Density-matrix bounds for ClNS as S–N–Cl bends, (6e, 6o)

The model geometry is Cs, with these bond lengths in Å: N–S 1.55; N–Cl 1.79. Angle: Cl–N–S 117°. From there the angle S–N–Cl is set to θ = 90°, 105°, 120°, 135°, 150°, 165° and 180°. At each point H is the Coulomb Hamiltonian of 6 electrons in the 6 natural orbitals of a ¹A′ CASSCF/cc-pVDZ solution, with 17 inner orbitals (14 a′, 3 a″) kept full. This finite model is defined by its integrals in double precision, and its lower bounds say nothing about the continuum.

Orbitals at 120° (Cs labels; main atomic weights):
1 (a′): σ(N–S); N 2p 53%, S 3p 39%
2 (a′): σ(N–Cl); Cl 3p 49%, N 2p 48%
3 (a″): π(N–S); N 2p 50%, S 3p 49%
4 (a″): π*(N–S); S 3p 49%, N 2p 48%
5 (a′): σ*(N–Cl); Cl 3p 40%, N 2p 37%
6 (a′): σ*(N–S); S 3p 43%, N 2p 32%

E(θ) is H's lowest singlet eigenvalue, in millihartree (mEh) from −911.364 hartree. The correlation energy will mean its depth below the restricted Hartree–Fock solution of H that is reached from Φ, the closed-shell determinant of these orbitals with most weight in that state. How do the lower bounds hold up along this path, and do MP2 or coupled cluster fall below them?

Energy bounds are rounded outwards (lower ones down, upper ones up), and MP2, CCSD and CCSD(T) energies towards E. The bounds' gaps, and the percentages that follow, come from the printed numbers.

⟨H⟩ is linear in the one- and two-electron density matrices (the moments), so its minimum under conditions that every state obeys is a lower bound, here certified in interval arithmetic. The minimizing moments are called the optimum. With annihilators a, occupations n = a†a and their total N, ⟨B†B⟩ ≥ 0 for any linear combination B of monomials aa (D), a†a† (Q) or a†a (G). For aaa (T1) or a†aa (T2), the three-electron terms cancel in ⟨B†B + BB†⟩ ≥ 0. The moments are spin-invariant, and obey the sum rules ⟨X(N − 6)⟩ = ⟨XS_z⟩ = 0 for X = 1 or a†a.

Full CI gives the trial state Ψ (¹A′), which is numerically exact, so the gaps below are the lower bounds' own slack.
θ | natural occupations | weight of Φ | correlation energy | E ≤
90° | 1.97 1.95 1.90 0.10 0.05 0.03 | 0.91 | 119 | −61.781
105° | 1.97 1.95 1.90 0.10 0.05 0.03 | 0.91 | 116 | −108.901
120° | 1.97 1.95 1.90 0.10 0.05 0.03 | 0.91 | 115 | −115.335
135° | 1.97 1.95 1.90 0.10 0.05 0.03 | 0.91 | 115 | −99.898
150° | 1.97 1.94 1.90 0.10 0.06 0.03 | 0.91 | 116 | −71.464
165° | 1.97 1.94 1.90 0.10 0.07 0.03 | 0.91 | 115 | −37.174
180° | 1.97 1.95 1.90 0.11 0.05 0.02 | 0.91 | 106 | −11.007

Lower bounds, with each gap as a share of the correlation energy:
θ | DQ | DQG | DQG+T1 | DQG+T1+T2
90° | −581 (436%) | −68.05 (5.3%) | −64.69 (2.4%) | −62.419 (0.54%)
105° | −607 (429%) | −115.18 (5.4%) | −111.64 (2.4%) | −109.494 (0.51%)
120° | −601 (422%) | −121.80 (5.6%) | −117.98 (2.3%) | −115.901 (0.49%)
135° | −577 (415%) | −106.77 (6.0%) | −102.52 (2.3%) | −100.460 (0.49%)
150° | −541 (405%) | −78.98 (6.5%) | −74.09 (2.3%) | −72.036 (0.49%)
165° | −496 (399%) | −45.60 (7.3%) | −39.81 (2.3%) | −37.748 (0.50%)
180° | −415 (381%) | −21.50 (9.9%) | −13.48 (2.3%) | −11.474 (0.44%)
mean seconds | 0.06 | 0.1 | 0.2 | 0.9

Next is the DQG optimum, uncertified. An eigenvalue is the least value of a condition's mean square over B with coefficients of norm 1 (– if above −10⁻⁵).
θ | DQG gap | largest difference from Ψ's occupations | T1 eigenvalue | T2 eigenvalue | gap closed by T1
90° | 6.269 | 0.012 | −0.0069 | −0.010 | 54%
105° | 6.279 | 0.011 | −0.0065 | −0.0099 | 56%
120° | 6.465 | 0.011 | −0.0065 | −0.0098 | 59%
135° | 6.872 | 0.012 | −0.0071 | −0.010 | 62%
150° | 7.516 | 0.013 | −0.0084 | −0.012 | 65%
165° | 8.426 | 0.014 | −0.0094 | −0.013 | 69%
180° | 10.493 | 0.013 | −0.0089 | −0.012 | 76%

At 120°, Ψ has the leading weights |222000⟩ 0.913, |220200⟩ 0.037, |202020⟩ 0.017 (digits are occupations of that point's natural orbitals, in order). The DQG optimum violates T2, for example on orbitals 2 [σ(N–Cl)], 3 [π(N–S)], 4 [π*(N–S)] and 5 [σ*(N–Cl)]. Take B₁ = a†₂↓a₃↓a₃↑ and B₂ = a†₅↑a₄↑a₃↑ (braces are anticommutators).
rounded mean of | Ψ | DQG
{B₁†, B₁} = (1−n₂↓)n₃↑n₃↓ + n₂↓(1−n₃↑)(1−n₃↓) = n₂↓ − n₂↓n₃↑ − n₂↓n₃↓ + n₃↑n₃↓ | 0.0590 | 0.0641
{B₂†, B₂} = n₃↑n₄↑(1−n₅↑) + (1−n₃↑)(1−n₄↑)n₅↑ | 0.0021 | −0.0006
{B₁†, B₂} = [n₃↑ + (1−n₃↑)]a†₃↓a†₅↑a₄↑a₂↓ = a†₃↓a†₅↑a₄↑a₂↓ | 0.0084 | 0.0137
The last column's −0.0006 for B₂ is already impossible, and the cross term makes it worse. For B = B₁ − 3B₂, ⟨B†B + BB†⟩ = 0.0641 − 9×0.0006 − 6×0.0137 = −0.0235, against 0.0275 in Ψ. Alone, this 2×2 block gives E ≥ −121.57, closing 3.6% of the gap.

That optimum also violates T1, for example on orbitals 2 [σ(N–Cl)], 3 [π(N–S)], 4 [π*(N–S)] and 5 [σ*(N–Cl)]. Take B₁ = a₅↑a₃↓a₃↑ and B₂ = a₄↑a₃↑a₂↓.
rounded mean of | Ψ | DQG
{B₁†, B₁} = n₃↑n₃↓n₅↑ + (1−n₃↑)(1−n₃↓)(1−n₅↑) = 1 − n₃↑ − n₃↓ − n₅↑ + n₃↑n₃↓ + n₃↑n₅↑ + n₃↓n₅↑ | 0.0589 | 0.0654
{B₂†, B₂} = n₂↓n₃↑n₄↑ + (1−n₂↓)(1−n₃↑)(1−n₄↑) | 0.0020 | −0.0006
{B₁†, B₂} = −[n₃↑ + (1−n₃↑)]a†₃↓a†₅↑a₄↑a₂↓ = −a†₃↓a†₅↑a₄↑a₂↓ | −0.0084 | −0.0137
The last column's −0.0006 for B₂ is already impossible, and the cross term makes it worse. For B = B₁ + 3B₂, ⟨B†B + BB†⟩ = 0.0654 − 9×0.0006 − 6×0.0137 = −0.0222, against 0.0265 in Ψ. Alone, this 2×2 block gives E ≥ −121.68, closing 1.9% of the gap.

At 180°, where the DQG gap is largest in mEh, Ψ has the leading weights |222000⟩ 0.914, |220200⟩ 0.040, |202020⟩ 0.016. The DQG optimum violates T1, for example on orbitals 1 [σ(N–S)], 2 [σ(N–Cl)], 5 [σ*(N–Cl)] and 6 [σ*(N–S)]. Take B₁ = a₆↑a₅↓a₂↑ and B₂ = a₆↑a₅↓a₁↑.
rounded mean of | Ψ | DQG
{B₁†, B₁} = n₂↑n₅↓n₆↑ + (1−n₂↑)(1−n₅↓)(1−n₆↑) = 1 − n₂↑ − n₅↓ − n₆↑ + n₂↑n₅↓ + n₂↑n₆↑ + n₅↓n₆↑ | 0.0038 | 0.0018
{B₂†, B₂} = n₁↑n₅↓n₆↑ + (1−n₁↑)(1−n₅↓)(1−n₆↑) | 0.0038 | −0.0001
{B₁†, B₂} = [n₅↓n₆↑ − (1−n₅↓)(1−n₆↑)]a†₂↑a₁↑ = −(1 − n₅↓ − n₆↑)a†₂↑a₁↑ | 0.0030 | 0.0041
The last column's −0.0001 for B₂ is already impossible, and the cross term makes it worse. For B = B₁ − B₂, ⟨B†B + BB†⟩ = 0.0018 − 0.0001 − 2×0.0041 = −0.0065, against 0.0016 in Ψ. Alone, this 2×2 block gives E ≥ −21.01, closing 4.7% of the gap.

That optimum also violates T2, for example on orbitals 1 [σ(N–S)], 2 [σ(N–Cl)] and 6 [σ*(N–S)]. Take B₁ = a†₂↓a₆↑a₂↑ and B₂ = a†₂↓a₆↑a₁↑.
rounded mean of | Ψ | DQG
{B₁†, B₁} = n₂↑(1−n₂↓)n₆↑ + (1−n₂↑)n₂↓(1−n₆↑) = n₂↓ − n₂↑n₂↓ + n₂↑n₆↑ − n₂↓n₆↑ | 0.0038 | 0.0017
{B₂†, B₂} = n₁↑(1−n₂↓)n₆↑ + (1−n₁↑)n₂↓(1−n₆↑) | 0.0045 | 0.0012
{B₁†, B₂} = [(1−n₂↓)n₆↑ − n₂↓(1−n₆↑)]a†₂↑a₁↑ = −(n₂↓ − n₆↑)a†₂↑a₁↑ | 0.0034 | 0.0046
In the last column the cross term's size exceeds the Cauchy–Schwarz limit √(0.0017×0.0012) = 0.0014. For B = B₁ − B₂, ⟨B†B + BB†⟩ = 0.0017 + 0.0012 − 2×0.0046 = −0.0063, against 0.0015 in Ψ. Alone, this 2×2 block gives E ≥ −21.12, closing 3.6% of the gap.

MP2, CCSD (iterated from the CISD amplitudes) and CCSD(T) are floating-point values for the same H, on the restricted Hartree–Fock solution that Φ relaxes to.
θ | HOMO–LUMO gap (hartree) | MP2 | CCSD | CCSD(T)
90° | 0.59 | −50.3 | −60.14 | −60.59
105° | 0.59 | −96.5 | −107.37 | −107.81
120° | 0.59 | −102.0 | −113.85 | −114.29
135° | 0.59 | −85.2 | −98.43 | −98.88
150° | 0.58 | −54.8 | −69.96 | −70.48
165° | 0.58 | −18.3 | −35.57 | −36.25
180° | 0.58 | 8.0 | −9.52 | −10.28
All the values shown lie above the upper bounds, and so above E.

One point's lower bound and another's upper bound enclose E(180°) − E(120°), which the trial energies put at 104.328.
conditions | at least | at most | width over that
DQG | −21.50 − (−115.335) = 93.835 | −11.007 − (−121.80) = 110.793 | 16%
DQG+T1 | −13.48 − (−115.335) = 101.855 | −11.007 − (−117.98) = 106.973 | 4.9%
DQG+T1+T2 | −11.474 − (−115.335) = 103.861 | −11.007 − (−115.901) = 104.894 | 0.99%
DQG proves that 120° is the lowest of these points in this orbital space, whereas DQ cannot rule out 90°, 105°, 135°, 150°, 165° or 180°.